A moment bootstrap for the ionic Hubbard model on the dimerized chain at n = 1

Spin-½ electrons move on an infinite one-dimensional lattice with sites A and B in each cell. Each cell's bonds, with the far end's cell offset in brackets, are of two types:
  α (strong): A–B, with t = 1
  β (weak): B–A(1), with t = 0.8
Each site has two bonds.

  H = −Σ_bonds t T_ij + Σ_sites [(U/2) q_i² + ε q_i],

with T_ij = Σ_σ (c†_iσ c_jσ + h.c.) and q_i = n_i − 1. Here U = 4; ε = −2 on A; ε = 2 on B. There is n = 1 electron per site, and e is the ground-state energy per site. Which families of operators raise the lower bound on e most?

Bounds on e are rounded outwards (lower ones down, upper ones up), and a tiny safety margin can shift even round values. Gaps and percentages come from the rounded bounds.

For any operators O_a, the matrix ⟨O_a† O_b⟩ is positive semidefinite. The expectation values (moments) of a ground state averaged over the symmetries of H, particle–hole included, obey this. So the least energy of all symmetric moments that do, and that have the given density, is a lower bound, which a sum of squares certifies. Sites are named by position, so B1 is site B of cell 1. The equations of motion
  [c↑(A1), H] = −0.8 c↑(B0) − 2 c↑(A1) + 4(n↓(A1) − ½) c↑(A1) − c↑(B1),
  [c↑(B0), H] = −c↑(A0) + 2 c↑(B0) + 4(n↓(B0) − ½) c↑(B0) − 0.8 c↑(A1)
suggest which O to try.

Positive density matrices on single bonds, kept throughout, give e ≥ −1.43066. At that optimum the amplitudes g = ⟨c†_i↑ c_j↑⟩ around site A have Σg² = 2 × 0.4305² ≈ 0.371, above Pauli's limit ⟨n↑⟩(1 − ⟨n↑⟩) = 0.699 × 0.301 ≈ 0.210. Operators are taken from windows: those of radius 0 to 6, counted in bonds, around the sites B0 A1 hold 2, 4, 6, 8, 10, 12 and 14 sites. Taking as O every c_i and c†_i in the largest window gives −1.13027. That optimum has Σg² = 0.316² + 0.314² ≈ 0.198. The site is empty, spin up, spin down or doubly occupied with probabilities 0.001, 0.3855, 0.3855 and 0.228, for which Cauchy–Schwarz allows 0.3855(√0.001 + √0.228)² ≈ 0.100, so no state has these moments. Adding b_iσ = (2n_i,−σ − 1)c_iσ gives −0.93376. With windows of radius 0, 1, 2, 3, 5 and 6 this bound is −1.43066, −0.99140, −0.94898, −0.93905, −0.93440 and −0.93376.

Upper bounds come from trial states. Uncorrelated sites, filled at random so as to minimize just the on-site terms, have energy 0. A Hartree–Fock state with no appreciable local spins and about equal densities on equivalent sites gives e ≤ −0.81649. Matrix-product states of bond dimension 16 and 40 give e ≤ −0.90016 and −0.90025. A gap is the distance from a lower bound to −0.90025, relative to the energy 0.90025 gained over the uncorrelated sites.

Each round now tries every remaining family and keeps the best. One-site operators fill the window of radius 5, and the others that of radius 4, which has 9 bonds. Here a pair i, j is a bond; a triple i, j, k is any three connected sites; l is two bonds from i; S is the spin. Adjoints and all spin components are included. The 4-site ρ is the density matrix of the sites A0 B0 A1 B1. A ground state also has ⟨[H, O]⟩ = 0, which is tried for number-conserving O of low degree whose equation needs no new moments. Trials above a size limit were skipped. Each entry is the rise of the rounded lower bound, in percent of the distance 0.03351 from −0.93376 to the upper bound, and 0 stands for anything under 0.05.
family | new moments at first | round 1 | round 2 | round 3 | round 4 | round 5
{n_i, n_i², S_i, c†_i c_j} | 155 | 1.3 | 0 | 1.1 | 0 | not tried
{c_i c_i, c_i c_j} | 53 | 0 | 0 | 0.9 | 0 | not tried
q_i c_j | 113 | 31.3 | 5.6 | 5.9 | kept | kept
S_i c_j | 146 | 61.1 | kept | kept | kept | kept
c†_i c_j c_j | 112 | 15.6 | 6.3 | 5.4 | 4.4 | kept
S_i S_j | 32 | 0 | 0 | 0 | 0 | not tried
{c†_i b_j, b†_i b_j} | 291 | 0 | 0 | 0 | 0 | not tried
q_i b_j | 113 | 12.4 | 1.3 | 2.6 | 1.3 | not tried
c†_i c_j c_k | 502 | 40.3 | 18.6 | kept | kept | kept
q_i q_j c_k | 232 | 0 | 0.1 | 1.8 | not tried | not tried
q_i c_l | 108 | 12.5 | 2.0 | 2.6 | 1.7 | not tried
4-site ρ | 483 | 49.7 | 12.6 | 5.7 | not tried | not tried
⟨[H, O]⟩ = 0 | 0 | 12.2 | 1.5 | 1.1 | 0.9 | 1.1
Once c†_i c_j c_k is in, the gain from q_i q_j c_k grows from 0.1% to 1.8%. Most of what 4-site ρ offered in round 1 is also supplied by S_i c_j. Most of what q_i c_j offered in round 1 is also supplied by S_i c_j.

In the ladder each row adds to those above it. The last columns are some uncertified means at one optimum. Sums and limits use their unrounded values.
added | moments | largest matrix | seconds for this solve alone | lower bound | gap | q_i² on A | q_i on A | q_i² on B | q_i on B | T_ij on β | Σg² | its Cauchy–Schwarz limit
bonds only | 18 | 4 | <0.1 | −1.43066 | 59% | 0.458 | 0.399 | 0.458 | −0.399 | 1.722 | 0.371 | 0.185
c_i | 35 | 14 | <0.1 | −1.13027 | 26% | 0.229 | 0.227 | 0.229 | −0.227 | 1.256 | 0.198 | 0.100
b_i | 75 | 28 | <0.1 | −0.93376 | 3.7% | 0.469 | 0.439 | 0.469 | −0.439 | 0.881 | 0.152 | 0.169
S_i c_j | 221 | 46 | 0.1 | −0.91328 | 1.4% | 0.508 | 0.474 | 0.508 | −0.474 | 0.834 | 0.149 | 0.170
c†_i c_j c_k | 939 | 94 | 3 | −0.90706 | 0.76% | 0.515 | 0.479 | 0.515 | −0.479 | 0.822 | 0.148 | 0.171
q_i c_j | 1228 | 112 | 3 | −0.90508 | 0.54% | 0.520 | 0.483 | 0.520 | −0.483 | 0.812 | 0.148 | 0.171
c†_i c_j c_j | 1569 | 130 | 6 | −0.90362 | 0.37% | 0.523 | 0.486 | 0.523 | −0.486 | 0.806 | 0.148 | 0.171
⟨[H, O]⟩ = 0 | 1569 | 130 | 7 | −0.90325 | 0.33% | 0.525 | 0.488 | 0.525 | −0.488 | 0.803 | 0.148 | 0.171
A spin with two neighbours has Σ_j S_i·S_j ≥ −1. In the row 'c_i', site A holds a spin with probability 0.771, which allows −0.771, yet the sum is −1.155. The later rows respect this to 0.01 at that site.

From the bound −0.90325 after round 5, leaving out c_i costs 0.01590; b_i costs 0.00803; c†_i c_j c_k costs 0.00357; S_i c_j costs 0.00260; q_i c_j costs 0.00167; c†_i c_j c_j costs 0.00154; ⟨[H, O]⟩ = 0 costs 0.00037.

Result: −0.90325 ≤ e ≤ −0.90025, a gap of 0.33%. The best mean-field energy found, −0.81649, is too high by 0.08376 to 0.08676.